Moments of a positive wave function for a quadratic-plus-sextic potential in three dimensions

(a) A particle in three dimensions has H = −∇² + V with V = r⁶ − 10r² (ħ²/2m = 1). E₀ is its lowest energy with angular momentum ℓ = 3. Enclose E₀ by the method of Handy and Bessis, with no trial state.
(b) As in (a), with V = 4r⁶ − 10r².

Bounds are rounded outwards (lower ones down, upper ones up). Gaps and percentages come from the rounded numbers as printed.

(a) Writing ψ = r³Yf(r), with Y a spherical harmonic, makes f a radial function in 9 dimensions, with ∇²f = f″ + 8f′/r and weight r⁸.

The lowest eigenfunction f is positive, so μₙ = (r²ⁿ e^(−r⁴/4), f) are moments of a positive measure; set μ₀ = 1. Moving H onto the test function gives Eμₙ = (H(r²ⁿ e^(−r⁴/4)), f), which fixes each next moment.

Eμ₀ = μ₁ gives μ₁ = E. Now μ₁ ≥ 0, that is E ≥ 0.

Eμ₁ = 5μ₂ − 18μ₀ gives μ₂ = (E² + 18)/5. By Cauchy–Schwarz, μ₀μ₂ − μ₁² ≥ 0, that is 9 − 2E² ≥ 0. Its real zeros are near −2.12 and 2.1213. It is negative for E ≥ 2.13, so E₀ < 2.13.

Eμ₂ = 9μ₃ − 44μ₁ gives μ₃ = (E³ + 238E)/45. By Cauchy–Schwarz, μ₁μ₃ − μ₂² ≥ 0, that is −2E⁴ + 433E² − 1458 ≥ 0. Its real zeros are near −14.6, −1.85, 1.8497 and 14.6. It is negative on [0, 1.84], so E₀ > 1.84.

So 1.840 ≤ E₀ ≤ 2.130, a gap of 2.0% of the height above the bottom of the well (14.2). Numerically (uncertified) E₀ ≈ 1.9795. On the same scale the lower bounds 0.000 and 1.840 miss it by 14% and 0.98%, and the upper by 1.1%.

(b) The lowest eigenfunction f is positive, so μₙ = (r²ⁿ e^(−r⁴/2), f) are moments of a positive measure; set μ₀ = 1. Moving H onto the test function gives Eμₙ = (H(r²ⁿ e^(−r⁴/2)), f), which fixes each next moment.

Eμ₀ = 12μ₁ gives μ₁ = E/12. Now μ₁ ≥ 0, that is E ≥ 0.

Eμ₁ = 20μ₂ − 18μ₀ gives μ₂ = (E² + 216)/240. By Cauchy–Schwarz, μ₀μ₂ − μ₁² ≥ 0, that is 324 − E² ≥ 0. Its real zeros are near −18.0 and 18.000. It is negative for E ≥ 18.1, so E₀ < 18.1.

Eμ₂ = 28μ₃ − 44μ₁ gives μ₃ = (E³ + 1096E)/6720. By Cauchy–Schwarz, μ₁μ₃ − μ₂² ≥ 0, that is −E⁴ + 1228E² − 163296 ≥ 0. Its real zeros are near −32.8, −12.3, 12.318 and 32.8. It is negative on [0, 12.3], so E₀ > 12.3.

So 12.3 ≤ E₀ ≤ 18.1, a gap of 27% of the height above the bottom of the well (21.7). Numerically (uncertified) E₀ ≈ 15.64. On the same scale the lower bounds 0.0 and 12.3 miss it by 72% and 15%, and the upper by 11%.